Choosing moments to bound the energy of a 12-site piece of the triangular lattice in the Hubbard model

The sites, with one orbital each, lie on a triangular grid:

 1   2
   3   4   5   6   7
         8       9
          10  11  12

The 17 nearest-neighbour bonds are 1–2–…–7, 10–11–12, 1–3, 2–4, 4–8, 5–8, 6–9, 7–9, 8–10, 9–11 and 9–12. The Hamiltonian is H = −t Σ hᵢⱼ + U Σ nᵢ↑nᵢ↓, where hᵢⱼ = Σσ (c†ᵢσ cⱼσ + h.c.) hops along a bond. Here t = 1 and U = 12, so energies are in units of t.

E₀ is the lowest energy of this finite lattice model with 14 electrons. Which of 11 families of constraints raise a lower bound on it most?

Bounds are rounded outwards (lower ones down, upper ones up), and in the table of candidates, shares between 1.5% and 2% are rounded down. Unless stated otherwise, gaps and percentages come from the printed numbers.

The one-electron levels are −2.995, −2.613, −1.670, −1.414, −0.190, 0.393, 0.781, 1, 1.345, 1.414, 1.949 and 2, so 14 free electrons close a shell below a gap of 0.219, at a total of −15.42. With the interaction, the best determinant found, with Sᶻ = 2, gives E₀ ≤ 18.059, and a Lanczos vector of spin 0 over 627,264 determinants gives E₀ ≤ 16.765. Their difference, 1.294, serves as the correlation energy.

A ground state makes the matrix ⟨A†B⟩ positive semidefinite for A, B in any list of operators, and has ⟨A†(Σnᵢ − 14)⟩ = 0, so the least ⟨H⟩ under these conditions is a lower bound. The first list has 1, cᵢσ, nᵢ, nᵢ↑nᵢ↓, cᵢ↑cᵢ↓, the spins Sᵢ and their adjoints. Averaging over spin rotations and the symmetry (2↔3) leaves 413 unknown moments, and the bound is 8.764. No state has the optimal moments found. They make site 9 empty, single and double with probabilities p₀ = 0.000, p₁ = 1.000 and p₂ = 0.000, for which Cauchy–Schwarz limits √(⟨h₆₉⟩² + ⟨h₇₉⟩² + ⟨h₉,₁₁⟩² + ⟨h₉,₁₂⟩²) to √(8p₁)(√p₀ + √p₂) = 0.00, yet they have √(0.575² + 1.258² + 0.643² + 1.194²) = 1.94.

At site 2 the equations of motion are
  [c₂↑, H] = −c₁↑ − c₃↑ − c₄↑ + 12n₂↓c₂↑,
  [n₂↓c₂↑, H] = 12n₂↓c₂↑ − (n₂↓c₁↑ − S⁻₂c₁↓ + c†₁↓c₂↑c₂↓) − (n₂↓c₃↑ − S⁻₂c₃↓ + c†₃↓c₂↑c₂↓) − (n₂↓c₄↑ − S⁻₂c₄↓ + c†₄↓c₂↑c₂↓).
They suggest some of these 11 candidates, each taken together with adjoints, spin-rotated images and i ↔ j:
- Hubbard operators: nᵢ↓cᵢ↑ on the 12 sites
- bond hops: c†ᵢσ cⱼσ′ on the 17 bonds
- spin-dressed electrons: Sᶻᵢcⱼ↑ + S⁻ᵢcⱼ↓ on the 17 bonds
- charge-dressed electrons: nᵢcⱼ↑ on the 17 bonds
- pair-dressed holes: c†ⱼ↓cᵢ↑cᵢ↓ on the 17 bonds
- electron triples: cᵢ↑cᵢ↓cⱼ↑ on the 17 bonds
- spin twists: Sᵢ×Sⱼ on the 17 bonds
- distant charge dressings: nᵢcₖ↑ on the 18 pairs i, k two bonds apart
- distant pairs: cᵢσ cₖσ′ on the 18 pairs i, k two bonds apart
- two-site density matrices: ρ ⪰ 0 on the 17 bonds
- three-site density matrices: ρ ⪰ 0 on the 24 connected triples

Each round tries every candidate left. The table gives the share of the remaining gap that it closes, and the best is kept. A row ends when its family is kept, and too large means over 3500 moments. Nothing tried in round 4 reaches 2%, so we stop there. Figures for sets whose bounds aren't printed use unrounded values.

candidate | round 1 | round 2 | round 3 | round 4
Hubbard operators | 61% | 23%
bond hops | 63% | 18% | 8% | 1%
spin-dressed electrons | 0% | 11% | 31%
charge-dressed electrons | 15% | 1% | 7% | too large
pair-dressed holes | 28% | 0.3% | 5% | too large
electron triples | 0% | 10% | 2% | 0.3%
spin twists | 0% | 1% | <0.1% | 0.1%
distant charge dressings | 0.1% | 0% | 1.9% | too large
distant pairs | 0.2% | 0.3% | 0.1% | 0%
two-site density matrices | 41% | 0% | 0% | 0%
three-site density matrices | 84%

round | added | moments | largest block | seconds for the kept set | E₀ ≥ | gap/correlation energy
1 | three-site density matrices | 1881 | 22 | 4.5 | 15.447 | 102%
2 | Hubbard operators | 1956 | 22 | 4.2 | 15.748 | 79%
3 | spin-dressed electrons | 2604 | 51 | 8.1 | 16.059 | 55%

The spin-dressed electrons work together with the three-site density matrices: they raise the bound by under 0.001 in round 1, but by 0.147 in round 2. Once the three-site density matrices are in, the gain from bond hops falls from 5.042 to 0.237. Leaving one family out of the final set multiplies its gap by 1.43 (three-site density matrices), 1.66 (Hubbard operators) and 1.44 (spin-dressed electrons).

Here are some uncertified moments of the optima found, beside the symmetry-averaged trial state's.

moment | round 1 | round 2 | round 3 | trial state
⟨n₁⟩ | 1.126 | 1.134 | 1.107 | 1.055
⟨n₂⟩ | 1.142 | 1.192 | 1.163 | 1.146
⟨n₄⟩ | 1.205 | 1.247 | 1.214 | 1.269
⟨n₅⟩ | 1.168 | 1.180 | 1.168 | 1.178
⟨n₆⟩ | 1.156 | 1.167 | 1.172 | 1.172
⟨n₁↑n₁↓⟩ | 0.138 | 0.142 | 0.117 | 0.067
⟨n₂↑n₂↓⟩ | 0.157 | 0.201 | 0.172 | 0.156
⟨n₄↑n₄↓⟩ | 0.228 | 0.262 | 0.232 | 0.288
⟨n₅↑n₅↓⟩ | 0.190 | 0.196 | 0.182 | 0.189
⟨n₆↑n₆↓⟩ | 0.181 | 0.184 | 0.185 | 0.183
⟨h₁₂⟩ | 0.598 | 0.561 | 0.523 | 0.446
⟨h₂₃⟩ | 0.324 | 0.384 | 0.330 | 0.291
⟨h₂₄⟩ | 0.697 | 0.657 | 0.601 | 0.613
⟨h₄₅⟩ | 0.655 | 0.615 | 0.554 | 0.558
⟨h₄₈⟩ | 0.618 | 0.626 | 0.602 | 0.602
⟨S₁·S₂⟩ | −0.229 | −0.180 | −0.221 | −0.344
⟨S₂·S₃⟩ | 0.141 | 0.145 | 0.146 | 0.168
⟨S₂·S₄⟩ | −0.187 | −0.121 | −0.147 | −0.139
⟨S₄·S₅⟩ | −0.078 | −0.042 | −0.085 | −0.052

The mean occupations per one-electron orbital, each rounded on its own, are:

level | round 1 | round 2 | round 3 | trial state
−2.995 | 1.926 | 1.705 | 1.784 | 1.752
−2.613 | 1.940 | 1.788 | 1.792 | 1.768
−1.670 | 1.618 | 1.934 | 1.749 | 1.682
−1.414 | 1.656 | 1.769 | 1.697 | 1.615
−0.190 | 1.435 | 1.543 | 1.496 | 1.436
0.393 | 1.359 | 1.192 | 1.236 | 1.271
0.781 | 1.233 | 0.950 | 0.972 | 1.025
1.000 | 0.980 | 1.000 | 0.998 | 1.000
1.345 | 0.686 | 0.703 | 0.656 | 0.735
1.414 | 0.833 | 0.640 | 0.658 | 0.696
1.949 | 0.292 | 0.427 | 0.489 | 0.489
2.000 | 0.040 | 0.348 | 0.472 | 0.531

With the multipliers checked in interval arithmetic, the families kept give 16.059 ≤ E₀ ≤ 16.765. For other values of U, here is the bracket with the first list and Hubbard operators, and the share of it that one more family closes. Families that would need 1800 moments or more in the original model are left out.

U | −8 | −2 | 1 | 2 | 4 | 8 | 16
E₀ ≤ | −60.645 | −24.825 | −11.396 | −7.939 | −1.940 | 7.950 | 25.201
E₀ ≥ | −62.183 | −25.533 | −11.834 | −8.883 | −3.789 | 5.196 | 21.899
bond hops | 9% | 18% | 22% | 22% | 23% | 21% | 15%
spin-dressed electrons | 20% | 35% | 63% | 64% | 65% | 67% | 68%
charge-dressed electrons | 56% | 48% | 27% | 23% | 25% | 34% | 46%
pair-dressed holes | 25% | 20% | 12% | 7% | 4% | 2% | 1%
electron triples | 0% | 0% | 0% | 0% | 0% | 0% | 0%
spin twists | 0% | 0% | 0% | 0% | 0% | 0% | 0%
distant charge dressings | 6% | 7% | 6% | 4% | 3% | 2% | 1%
distant pairs | 0% | 0% | 0% | 0% | 0% | 0% | 0%
two-site density matrices | 14% | 11% | 18% | 16% | 23% | 39% | 58%